Ground state of 5 particles with the Coulomb repulsion 1/r on a prolate spheroid

5 identical classical particles lie on the spheroid ρ² + (z/1.5)² = 1 (ρ is the distance from the z axis). Each of the 10 pairs adds v = 1/r, with r the straight-line distance. Enclose the lowest energy E₀ over all configurations.

Bounds, including the cost of any other n, are rounded outwards (lower ones down, upper ones up). Gaps come from the printed bounds.

The tangent in r² at r = 2.37 gives v ≥ 0.63291 − 0.03756r² (rounded outwards). All points lie in a ball of squared radius 2.25, so Σ_pairs r² ≤ 56.25, and E₀ ≥ 4.21. A regular 5-gon at ρ = 1 has the distances 1.176, 1.902. Unrounded, they give v = 0.851, 0.526, so E₀ ≤ 6.89.

The best of 600 numerical descents (point group D3h), with its particles grouped by place on the meridian, and with distances and energies from the unrounded positions:
particles | ρ | z | azimuths φ (°) | nearest r | Σv within
1 | 0 | 1.5 | – | 1.803 | 0
3 | 1 | 0 | 0 120 240 | 1.732 | 1.732051
1 | 0 | −1.5 | – | 1.803 | 0
Pairs between rows add 1.664101 (1 with 2), 0.333333 (1 with 3), 1.664101 (2 with 3). The total, verified and rounded up, gives E₀ ≤ 5.39359.

Let K(x, x′) = Σ_m K_m(s, s′) cos m(φ − φ′), s being the place on the meridian. If each K_m is a positive semidefinite form in a few functions of s, then Σ_ij K, with i = j included, is a sum of squares. Subtracting it and sharing the one-body terms among the pairs gives E₀ ≥ 10 min [v − 2K(x, x′) + W(x) + W(x′)] with W = −K(x, x)/4. With functions adapted to the trial configuration above, a semidefinite program picks K at sampled positions, and the minimum is then bounded rigorously on small cells that cover all positions. Its dual, the relaxed optimum, is a pair distribution that no configuration need have. The table gives its (uncertified) particle count and mean z in zones cut midway between the rows above. Gaps are relative to 5a|v′(a)| = 2.89, with a = 1.73 the median nearest distance.
functions for m = 0, 1, … | relaxed optimum | lower bound | gap | seconds
3 1 | 1.81 at 1.23, 1.37 at −0.01, 1.82 at −1.22 | 5.202 | 6.6% | 4.3
4 2 | 1.34 at 1.49, 2.33 at ≈0, 1.33 at −1.49 | 5.3145 | 2.7% | 4.4
5 3 2 1 | 1.02 at 1.5, 2.97 at ≈0, 1.01 at −1.5 | 5.38857 | 0.17% | 4.8
7 5 4 3 1 | 1 at 1.5, 3 at ≈0, 1 at −1.5 | 5.39344 | 0.0052% | 5.0

Most of the best kernel's gap of 0.00015 is lost in passing from sampled positions to whole cells.

The number n of particles with |z| < 1.5 cos(9π/32) ≈ 0.952 is 3 in the trial and 3 in the best kernel's relaxed optimum. Once n is fixed, pairs with two, one or no particles there can have separate minima. For n = 3 a new kernel gives 3 × 0.54214227 + 6 × 0.54084928 + 1 × 0.52193074 ≥ 5.39345. One more kernel is made for n = 0 to 2 together and one for n = 4 to 5 together (18 s in all), and each n takes the best bound from any kernel, the earlier ones included:
n | E, at least
0 | 5.49212
1 | 5.46382
2 | 5.42415
3 | 5.39345
4 | 5.47702
5 | 5.48816
Every ground state thus has n = 3, and any other n costs at least 0.03 more. In all, 5.39345 ≤ E₀ ≤ 5.39359, a gap of 0.0048% against the tangent's 41%.